Closed-form bounds for a C₂₁H₁₅ radical with four hexagons in the Hubbard model

The molecule is C₂₁H₁₅, with the SMILES [CH2]C=C1C2=CC=CC(C=C)=C2C2=CC=CC3=C2C1=CC=C3. Its 21 carbons, numbered in that order, have one π orbital each, and the 24 bonds are 1–2–…–10, 11–12–…–21, 3–18, 4–11, 8–11, 12–17 and 16–21. The Hamiltonian is H = −t Σ hᵢⱼ + U Σ nᵢ↑nᵢ↓, where hᵢⱼ = Σσ (c†ᵢσ cⱼσ + h.c.) hops along a bond. Here t = 1 and U = 1, so energies are in units of t.

We bracket E₀, the lowest energy of this finite lattice model with 21 π electrons, from the bond graph and its spectrum. Working figures are rounded, while bounds come from interval arithmetic.

Bounds are rounded outwards (lower ones down, upper ones up), and working figures to the nearest. Gaps and percentages come from the printed bounds, and a percentage after “at least” is rounded down.

The graph is bipartite, with the 11 atoms 1, 3, 5, 7, 9, 11, 13, 15, 17, 19 and 21 on one sublattice and 10 on the other, so by Lieb's theorem the ground state has spin 1/2. Its adjacency matrix A has one zero eigenvalue, and the others are ±x, where y = x² solves y¹⁰ − 24y⁹ + 241y⁸ − … + 182 = 0. So x = 2.5750, 2.1444, 1.9028, 1.6109, 1.4142, 1.2563, 1 (twice), 0.8254 and 0.5435. Dropping the repulsion gives E₀ ≥ −2Σx ≥ −28.546.

At half filling the repulsion equals 0.5Σ(nᵢ − 1)². Give each atom all of its repulsion and half of each hop. Its d neighbours act as one orbital with hopping √d/2, so that star's lowest energy is 0.25 − √(0.0625 + d). With two of degree 1, 11 of degree 2 and eight of degree 3, E₀ ≥ −2×0.7808 − 11×1.1862 − 8×1.5000 = −26.6098.

Langer and Mattis's bound splits H − 5.25 by spin, into two copies of Tσ + 0.25Σsᵢ(nᵢσ − ½), where Tσ is one spin's hopping and sᵢ = 2nᵢ,−σ − 1 = ±1 is conserved. With s the diagonal matrix of those signs, each is at least −½tr√(A² + 0.0625 − 0.25(As + sA)). Changing sign on one sublattice reverses only the last term, so by concavity it can be dropped:
E₀ ≥ 5.25 − tr√(A² + 0.0625) ≈ 5.25 − 2(2.5871 + 2.1589 + 1.9192 + 1.6302 + 1.4361 + 1.2809 + 2×1.0308 + 0.8624 + 0.5982) − 0.25 = −24.0692, and the certified bound is E₀ ≥ −24.070.

For upper bounds, let the two spins fill the negative levels of −A with opposite staggered potentials ±Δ. At Δ = 0.05, with ω = √(x² + Δ²), each eigenvalue ±x contributes −x²/ω to the hopping energy and Δ/ω to the total staggered moment.

x | eigenvalues | ω | x²/ω | Δ/ω
2.5750 | 2 | 2.5755 | 2.5745 | 0.0194
2.1444 | 2 | 2.1450 | 2.1438 | 0.0233
1.9028 | 2 | 1.9035 | 1.9021 | 0.0263
1.6109 | 2 | 1.6117 | 1.6101 | 0.0310
1.4142 | 2 | 1.4151 | 1.4133 | 0.0353
1.2563 | 2 | 1.2573 | 1.2553 | 0.0398
1.0000 | 4 | 1.0012 | 0.9988 | 0.0499
0.8254 | 2 | 0.8269 | 0.8239 | 0.0605
0.5435 | 2 | 0.5458 | 0.5412 | 0.0916
0.0000 | 1 | 0.0500 | 0.0000 | 1.0000

The hopping energy is −28.5236, and the moment per atom is m = 0.08829. Each atom's double occupancy is (1 − mᵢ²)/4, and uneven moments only lower the total, so this spin-density wave's repulsion is at most 5.25(1 − m²) ≈ 5.2091, and E₀ ≤ −23.314. A self-consistent unrestricted determinant reaches −23.340, with |n↑ − n↓| = 0.29 (1), 0.24 (3), 0.17 (19, 21), 0.11 (13, 15), 0.07 (2, 5), 0.06 (7, 11), 0.04 (18, 20), 0.03 (4, 14), 0.02 (6, 8, 10, 12, 16, 17) and 0.01 (9) on the atoms in brackets.

A product of singlets puts the six-electron ground state on the hexagons {4, 5, 6, 7, 8, 11} and {12, 13, 14, 15, 16, 17} (at most −6.6011 each) and the two-electron one on 2–3, 9–10, 18–19 and 20–21 (0.5 − √4.25 = −1.5616 each), and leaves one electron on atom 1. The other eight bonds average to zero, so E₀ ≤ −19.448.

With the unrestricted determinant, −24.070 ≤ E₀ ≤ −23.340, a gap of 3.1% of that state's binding energy from separate atoms. A matrix-product state of bond dimension 200 reaches −23.666, so at least 44% of that gap is on the upper side. Redoing the closed-form constructions at other U gives:

U | E₀ ≥ | ≤ spin-density wave | ≤ product of singlets | gap to the best of these
0.5 | −26.179 | −25.926 | −21.612 | 0.98%
2 | −20.542 | −18.163 | −15.763 | 13%
4 | −15.551 | −10.992 | −10.651 | 41%
8 | −10.083 | −5.855 | −5.984 | 68%
16 | −5.680 | −2.981 | −3.105 | 83%